The mean radius and inner probability of a quark pair in the Cornell potential, for l = 1

One particle moves in the 3D continuum with H = −½∇² + V, where V = −3/r + r. Its lowest state with angular momentum l = 1 is ψ, with energy E₀. Enclose the mean radius ⟨r⟩ and the inner probability P that r < 2, using trial functions that are r exp(−κr) times a polynomial of n terms. Bounds are rounded outwards. Widths are taken from the printed bounds; other table entries, intermediate steps and diagnostics use unrounded values.

The bound τ is rounded up, except where it multiplies another number. The table's energies E are rounded up too.

As r is convex in 1/r, it lies above its tangent at r = 5/3, 10/3 − 25/(9r). So V ≥ 10/3 − 52/(9r), and the second l = 1 level is at least β = 10/3 − (52/9)²/18 = 1078/729 ≈ 1.478.

Take the radial trial function φ = (1 + r)g, with g = r exp(−5r/2). Averages over the density g²r² are [rᵏ] = (k + 4)!/(24×5ᵏ). Hφ = hg, with h = 11/8 − 17r/8 + r². The squared norm is 1 + 2 + 6/5 = 21/5, while [(1 + r)h] = 11/8 − 3/4 − 27/20 + 42/25 = 191/200 = 0.955 and [h²] = 121/64 − 187/32 + 279/32 − 357/50 + 336/125 = 2509/8000 = 0.313625. So E ≈ 0.22738, which before rounding leaves the variance σ² ≈ 0.022971. By Temple and Eckart, φ's angle to ψ has tan θ ≤ τ = σ/(β − E) = 0.15156/1.2514 ≈ 0.12112.

A small angle alone does not bound an unbounded A. But expanding ⟨ψ|A|φ⟩ about either state shows that their means differ by at most τ(Δ + Δ_ψ), where Δ and Δ_ψ are the standard deviations of A in φ and ψ. For A = r, φ has ⟨A⟩ = 127/105 ≈ 1.210 and ⟨A²⟩ = 302/175, so Δ = 0.5126. The gap limits ψ's spread: Aψ's excited part has the energy ½⟨A′²⟩, so Δ_ψ² ≤ ⟨A′²⟩/(2(β − E)) ≤ 0.6322². So ⟨A⟩ ≤ 1.210 + 0.1211×(0.5126 + 0.6322) ≈ 1.349. From below, A ≥ 0 is enough (Weinhold): ⟨A⟩ ≥ ⟨ψ|A|φ⟩²/1.210 ≥ (1.210 − 0.1211×0.5126)²/(1.210(1 + τ²)) ≈ 1.072.

In φ, P = 1 − (105593/63) exp(−10) ≈ 0.9239 = sin²(1.291). A projector's angle changes by at most θ ≤ 0.1206, so P lies in [0.848, 0.975].

Each row takes the round κ with the least τ, in a range set by a numerical estimate of ⟨r⟩, with round coefficients up to n = 2 and Ritz vectors beyond, all evaluated in exact rationals. The times leave out the search:
n | κ | ms | E | σ | τ | ⟨r⟩ in φ | in ψ | P in φ | in ψ
1 | 2 | 0.3 | 0.250000 | 0.382 | 0.311 | 1.250 | [0.84, 1.63] | 0.9004 | [0.66, 1.00]
2 | 5/2 | 0.5 | 0.227381 | 0.152 | 0.122 | 1.210 | [1.07, 1.35] | 0.9239 | [0.848, 0.975]
3 | 3 | 2 | 0.220845 | 0.0674 | 0.0537 | 1.178 | [1.12, 1.24] | 0.9405 | [0.912, 0.964]
4 | 8/3 | 2 | 0.220081 | 0.0163 | 0.0130 | 1.173 | [1.160, 1.188] | 0.9451 | [0.939, 0.951]
6 | 10/3 | 3 | 0.220051 | 0.00198 | 0.00158 | 1.1729 | [1.1714, 1.1747] | 0.9455 | [0.9447, 0.9463]
8 | 10/3 | 3 | 0.220051 | 0.000172 | 0.000137 | 1.17291 | [1.17278, 1.17307] | 0.94551 | [0.94544, 0.94557]
12 | 3 | 7 | 0.220051 | 2.29×10⁻⁶ | 1.82×10⁻⁶ | 1.1729147 | [1.1729130, 1.1729168] | 0.9455076 | [0.9455067, 0.9455085]

The last intervals are 0.00032% and 0.00019% of their middles wide. Finite differences (uncertified) give ⟨r⟩ = 1.173 and P = 0.9455, and the rest of the spectrum from 2.1, so β keeps 67% of the gap. The worked φ's true tan θ is 0.056, against 0.13. For ⟨r⟩, the true Δ_ψ is 0.469, against the last row's bound of 0.631.